Ising chain, with J₁, J₂, J₄, K, L and h

An infinite chain has spins σ = ±1. The energy is the sum over i of w = J₁σᵢ₋₁σᵢ + J₂σᵢ₋₂σᵢ + J₄σᵢ₋₄σᵢ + Kσᵢ₋₄σᵢ₋₂σᵢ + Lσᵢ₋₄σᵢ₋₃σᵢ₋₁σᵢ − hσᵢ. Bound the least energy per site, E₀, over all sequences, for (J₁, J₂, J₄, K, L, h) = (3, 2, 3, −3, 2, 12) and (3, −2, 2, 2, 2, 1).

A sequence is a walk v → v′ on 16 states, the last four symbols, and w(x) is the cost of appending x. For any function u, u(v′) − u(v) telescopes, so E₀ ≥ min [w + u(v′) − u(v)] over all steps. Any cycle's mean cost is an upper bound, and the best u reaches the minimum mean cycle.

For (3, 2, 3, −3, 2, 12), no step is cheaper than appending + to −−−−, so E₀ ≥ −3 − 2 − 3 − 3 − 2 − 12 = −25. Let fₖ(v) = min [w + fₖ₋₁(v′)], with f₀ = 0, be the least cost of k steps from v.

v | w(+) | w(−) | f₁ | f₂ | f₃ | f₄ | f₅ | f₆
++++ | −5 | 5 | −5 | −10 | −15 | −22 | −37 | −46
+++− | −15 | 15 | −15 | −18 | −27 | −42 | −51 | −60
++−+ | −3 | 3 | −3 | −12 | −27 | −36 | −45 | −50
++−− | −13 | 13 | −13 | −20 | −25 | −40 | −49 | −58
+−++ | −9 | 9 | −9 | −18 | −23 | −28 | −33 | −42
+−+− | −11 | 11 | −11 | −30 | −39 | −48 | −53 | −58
+−−+ | −7 | 7 | −7 | −12 | −27 | −36 | −45 | −50
+−−− | −9 | 9 | −9 | −24 | −31 | −38 | −45 | −50
−+++ | −9 | 9 | −9 | −14 | −19 | −24 | −33 | −46
−++− | −11 | 11 | −11 | −14 | −23 | −38 | −47 | −56
−+−+ | −19 | 19 | −19 | −28 | −37 | −42 | −47 | −52
−+−− | −21 | 21 | −21 | −28 | −33 | −48 | −57 | −66
−−++ | −5 | 5 | −5 | −14 | −19 | −24 | −33 | −42
−−+− | −15 | 15 | −15 | −34 | −43 | −52 | −57 | −62
−−−+ | −15 | 15 | −15 | −20 | −29 | −34 | −39 | −48
−−−− | −25 | 25 | −25 | −40 | −45 | −54 | −59 | −64

Cutting the walk into free pieces of k steps gives E₀ ≥ min fₖ/k = −25, −20, −15, −27/2, −59/5, −11. Karp's algorithm finds the cycle (++++−+−), which gives E₀ ≤ −55/7, leaving gaps of 52%, 37%, 22%, 17%, 12%, 9.6%. Gaps are relative to the full range of the energy per site, from the minimum to the maximum mean cycle, 230/7. Take u = min [fₖ + (55/7)k] over k = 0 to 6. Then no excess Δ = w + u(v′) − u(v) + 55/7 is negative:

v | u | Δ(+) | Δ(−)
++++ | 0 | 20/7 | 0
+++− | −90/7 | 0 | 174/7
++−+ | −40/7 | 58/7 | 0
++−− | −76/7 | 0 | 164/7
+−++ | −16/7 | 0 | 72/7
+−+− | −116/7 | 0 | 116/7
+−−+ | −40/7 | 46/7 | 0
+−−− | −58/7 | 0 | 6/7
−+++ | −8/7 | 0 | 36/7
−++− | −62/7 | 0 | 118/7
−+−+ | −94/7 | 0 | 166/7
−+−− | −132/7 | 0 | 276/7
−−++ | 0 | 12/7 | 4
−−+− | −144/7 | 0 | 172/7
−−−+ | −50/7 | 0 | 66/7
−−−− | −170/7 | 0 | 230/7

Δ vanishes along +−+− → −+−+ → +−++ → −+++ → ++++ → +++− → ++−+ → +−+−, which repeats (++++−+−), so E₀ = (3J₂ + 3K − J₁ − J₄ − 5L − 3h)/7 = −55/7. No other cycle ties. A cheapest fault, …(++++−+−) +++++−+− (++++−+−)…, pays 20/7 on ++++ → ++++. Now vary J₄ alone. As E₀ is concave, certificates at the crossings and limits (not shown) prove the whole table.

a ground state | E₀ | range
(+) | J₄ − 8 | J₄ ≤ 0
(+++−+−) | (J₄ − 24)/3 | 0 ≤ J₄ ≤ 6/5
(++++−+−) | (−52 − J₄)/7 | 6/5 ≤ J₄ ≤ 53/8
(++++−+−−+−) | (−22 − 3J₄)/5 | 53/8 ≤ J₄ ≤ 29/4
(++−+−−+−) | (−3 − 2J₄)/2 | J₄ ≥ 29/4

For (3, −2, 2, 2, 2, 1), no step is cheaper than appending + to −−+−, so E₀ ≥ −3 − 2 − 2 − 2 − 2 − 1 = −12.

v | w(+) | w(−) | f₁ | f₂ | f₃ | f₄ | f₅ | f₆ | f₇ | f₈ | f₉ | f₁₀ | f₁₁
++++ | 6 | −6 | −6 | −10 | −16 | −16 | −20 | −22 | −30 | −34 | −38 | −40 | −44
+++− | −4 | 4 | −4 | −10 | −10 | −14 | −16 | −24 | −28 | −32 | −34 | −38 | −42
++−+ | 6 | −6 | −6 | −6 | −8 | −10 | −20 | −24 | −28 | −30 | −34 | −38 | −42
++−− | −4 | 4 | −4 | −6 | −18 | −20 | −20 | −26 | −32 | −34 | −38 | −42 | −46
+−++ | 2 | −2 | −2 | −10 | −16 | −16 | −20 | −20 | −30 | −34 | −38 | −40 | −44
+−+− | 0 | 0 | 0 | −2 | −2 | −14 | −18 | −22 | −24 | −28 | −32 | −36 | −38
+−−+ | 2 | −2 | −2 | −14 | −16 | −16 | −22 | −28 | −30 | −34 | −38 | −42 | −46
+−−− | 0 | 0 | 0 | −6 | −18 | −22 | −24 | −26 | −32 | −36 | −38 | −42 | −46
−+++ | −6 | 6 | −6 | −12 | −16 | −22 | −22 | −26 | −28 | −36 | −40 | −44 | −46
−++− | −8 | 8 | −8 | −14 | −14 | −16 | −18 | −28 | −32 | −36 | −38 | −42 | −46
−+−+ | 2 | −2 | −2 | −2 | −8 | −14 | −16 | −20 | −24 | −28 | −32 | −36 | −38
−+−− | 0 | 0 | 0 | −2 | −14 | −18 | −22 | −24 | −28 | −32 | −36 | −38 | −42
−−++ | −2 | 2 | −2 | −8 | −14 | −18 | −24 | −24 | −28 | −30 | −38 | −42 | −46
−−+− | −12 | 12 | −12 | −14 | −14 | −20 | −26 | −28 | −32 | −36 | −40 | −44 | −48
−−−+ | 6 | −6 | −6 | −18 | −20 | −20 | −26 | −32 | −34 | −38 | −42 | −46 | −50
−−−− | −4 | 4 | −4 | −10 | −22 | −24 | −24 | −30 | −36 | −38 | −42 | −46 | −50

So E₀ ≥ min fₖ/k = −12, −9, −22/3, −6, −26/5, −16/3, −36/7, −19/4, −14/3, −23/5, −50/11. Karp's algorithm finds the cycle (++−+−−−−+−), which gives E₀ ≤ −18/5, leaving gaps of 88%, 56%, 39%, 25%, 17%, 18%, 16%, 12%, 11%, 10%, 9.8%. Gaps are relative to the full range, 48/5. Take u = min [fₖ + (18/5)k] over k = 0 to 11. Then no excess Δ = w + u(v′) − u(v) + 18/5 is negative:

v | u | Δ(+) | Δ(−)
++++ | −28/5 | 48/5 | 0
+++− | −16/5 | 0 | 18/5
++−+ | −14/5 | 34/5 | 0
++−− | −36/5 | 0 | 36/5
+−++ | −28/5 | 16/5 | 0
+−+− | −2/5 | 4 | 0
+−−+ | −34/5 | 6 | 0
+−−− | −38/5 | 2/5 | 0
−+++ | −8 | 0 | 72/5
−++− | −36/5 | 0 | 58/5
−+−+ | 0 | 0 | 6/5
−+−− | −4 | 4/5 | 0
−−++ | −32/5 | 0 | 24/5
−−+− | −42/5 | 0 | 20
−−−+ | −54/5 | 14 | 0
−−−− | −56/5 | 0 | 38/5

Δ vanishes along −−+− → −+−+ → +−++ → −++− → ++−+ → +−+− → −+−− → +−−− → −−−− → −−−+ → −−+−, which repeats (++−+−−−−+−), so E₀ = (J₂ + h − J₁ − 3J₄ − K − 3L)/5 = −18/5. No other cycle ties. A cheapest fault, …(++−+−−−−+−) ++−+−−−+− (++−+−−−−+−)…, pays 2/5 on +−−− → −−−+. Now vary J₄ alone.

a ground state | E₀ | range
(+−) | J₄ − 3 | J₄ ≤ −3/2
(+−+−−−) | (J₄ − 12)/3 | −3/2 ≤ J₄ ≤ 5/3
(++−+−−−+−) | (−26 − 3J₄)/9 | 5/3 ≤ J₄ ≤ 11/6
(++−+−−−−+−) | (−12 − 3J₄)/5 | 11/6 ≤ J₄ ≤ 9/4
(++−+−−+−) | (−3 − 2J₄)/2 | J₄ ≥ 9/4